Ground-state positivity for a cluster–Ising model on a graph of five sites and six bonds

Each site has a spin ½ with Pauli matrices X, Y, Z, and a string is a product of these. Without a trial state, bound ⟨O⟩ from below in every ground state, for
  (a) H = −2X₁Z₂Z₃ − Z₁X₂Z₃Z₄ − Z₁Z₂X₃Z₄Z₅ − 2Z₂Z₃X₄ − Z₃X₅ + 2Y₁Y₂ + Y₁Y₃ + Y₂Y₃ + 2Y₂Y₄ + Y₃Y₄ + Y₃Y₅
    O = X₁Z₂Z₃
  (b) H = −3X₁Z₂Z₃ − 3Z₁X₂Z₃Z₄ − 2Z₁Z₂X₃Z₄Z₅ − 3Z₂Z₃X₄ − 3Z₃X₅ − 3Y₁Y₂ − 4Y₁Y₃ − 3Y₂Y₃ − 3Y₂Y₄ − 4Y₃Y₄ − 3Y₃Y₅
    O = Y₃Y₅
  (c) H = −2X₁Z₂Z₃ − Z₁X₂Z₃Z₄ − 3Z₁Z₂X₃Z₄Z₅ − 3Z₂Z₃X₄ − 3Z₃X₅ − 2Z₁Z₂ − 2Z₁Z₃ + Z₂Z₃ + Z₂Z₄ + Z₃Z₄ + Z₃Z₅
    O = Z₃X₅

Lower bounds are rounded down. Percentages come from the rounded numbers as printed.

(a) No operator A can lower a ground state's energy E₀, so ⟨A†[H, A]⟩ = ⟨A†(H − E₀)A⟩ ≥ 0. Write Re for the Hermitian part. Squares have nonnegative means in any state. Take
  A₁ = 2Y₂Y₄ − iX₁X₂Z₃Y₄
    [H, A₁] = 8iX₁X₂Z₃Y₄ − 4Y₂Y₄ − 4X₁Z₂Z₃ + 2X₁X₂X₃ + 2X₁X₂X₃Y₄Y₅
    Re(A₁†[H, A₁]) = −16 + 20X₁Z₂Z₃ − 4Y₂Y₄ − 2Y₃Y₄ − 2Y₃Y₅
  A₂ = 9Z₁ − 4iY₁Z₂Z₃ + 4Z₁Y₂Y₄ + 2Z₁Y₃Y₄ + 2Z₁Y₃Y₅
    A₂†A₂ = 121 − 72X₁Z₂Z₃ + 72Y₂Y₄ + 36Y₃Y₄ + 36Y₃Y₅ + 16Y₂Y₃ + 16Y₂Y₃Y₄Y₅ + 8Y₄Y₅
Let W = 18Re(A₁†[H, A₁]) + A₂†A₂, and compare it with O term by term:
operator | coefficient in W | in 288·O
X₁Z₂Z₃ | 18·20 − 72 = 288 | 288
Y₂Y₄ | 18·(−4) + 72 = 0 | 0
Y₃Y₄ | 18·(−2) + 36 = 0 | 0
Y₃Y₅ | 18·(−2) + 36 = 0 | 0
Y₂Y₃ | 16 | 0
Y₂Y₃Y₄Y₅ | 16 | 0
Y₄Y₅ | 8 | 0
1 | 18·(−16) + 121 = −167 | 0
So 288·O = W + 167 − 16Y₂Y₃ − 16Y₂Y₃Y₄Y₅ − 8Y₄Y₅. As ⟨W⟩ ≥ 0 and no string's mean exceeds 1 in size, ⟨O⟩ ≥ (167 − 16 − 16 − 8)/288 = 127/288 ≥ 0.4409.

Numerically (uncertified) the mean is 0.603, of which the bound proves 73%.

(b) Take
  A₁ = 3Z₁X₂Z₃Z₄ + iZ₁X₂X₃Z₄Y₅
    [H, A₁] = 6Y₁Y₂Y₃Z₄Y₅ + 6Y₃Y₅ + 6Z₁Y₂Y₃Y₄Y₅ − 18iZ₁X₂X₃Z₄Y₅ − 6Z₁X₂Z₃Z₄
    Re(A₁†[H, A₁]) = −36 + 6X₁Z₂Z₃ + 6Z₁X₂Z₃Z₄ + 6Z₂Z₃X₄ + 60Y₃Y₅
  A₂ = 3X₃ − iZ₃Y₅ + iX₁Z₂Y₃ + iZ₁X₂Y₃Z₄ + iZ₂Y₃X₄
    A₂†A₂ = 13 − 6Y₃Y₅ − 6X₁Z₂Z₃ − 6Z₁X₂Z₃Z₄ − 6Z₂Z₃X₄ + 2Y₁Y₂Z₄ + 2X₁X₄ + 2Z₁Y₂Y₄
Let W = 13Re(A₁†[H, A₁]) + 10A₂†A₂:
operator | in W | in 720·O
Y₃Y₅ | 13·60 + 10·(−6) = 720 | 720
X₁Z₂Z₃ | 13·6 + 10·(−6) = 18 | 0
Z₁X₂Z₃Z₄ | 13·6 + 10·(−6) = 18 | 0
Z₂Z₃X₄ | 13·6 + 10·(−6) = 18 | 0
Y₁Y₂Z₄ | 10·2 = 20 | 0
X₁X₄ | 10·2 = 20 | 0
Z₁Y₂Y₄ | 10·2 = 20 | 0
1 | 13·(−36) + 10·13 = −338 | 0
So 720·O = W + 338 − 18X₁Z₂Z₃ − 18Z₁X₂Z₃Z₄ − 18Z₂Z₃X₄ − 20Y₁Y₂Z₄ − 20X₁X₄ − 20Z₁Y₂Y₄. Thus ⟨O⟩ ≥ (338 − 18 − 18 − 18 − 20 − 20 − 20)/720 = 14/45 ≥ 0.3111.

Numerically the mean is 0.606, of which the bound proves 51%.

(c) A commutator with H has mean 0 in any eigenstate. Take
  A₁ = 7Z₅ − 6iZ₃Y₅ − Z₃
    [H, A₁] = −6iZ₁Z₂Y₃Z₄Z₅ + 42iZ₃Y₅ − 36Z₅ − 12X₅
    Re(A₁†[H, A₁]) = −504 + 6Z₁Z₂X₃Z₄Z₅ + 522Z₃X₅ − 36Z₃Z₅ + 36Z₁Z₂X₃Z₄X₅
  i[H, Y₅]/2 = −3Z₁Z₂X₃Z₄X₅ + 3Z₃Z₅ + Z₃X₅, whose mean is 0
Let W = Re(A₁†[H, A₁]) + 12(i[H, Y₅]/2):
operator | in W | in 534·O
Z₃X₅ | 522 + 12 = 534 | 534
Z₁Z₂X₃Z₄Z₅ | 6 | 0
Z₃Z₅ | −36 + 12·3 = 0 | 0
Z₁Z₂X₃Z₄X₅ | 36 + 12·(−3) = 0 | 0
1 | −504 | 0
So 534·O = W + 504 − 6Z₁Z₂X₃Z₄Z₅. Thus ⟨O⟩ ≥ (504 − 6)/534 = 83/89 ≥ 0.9325.

Numerically the mean is 0.984, of which the bound proves 95%.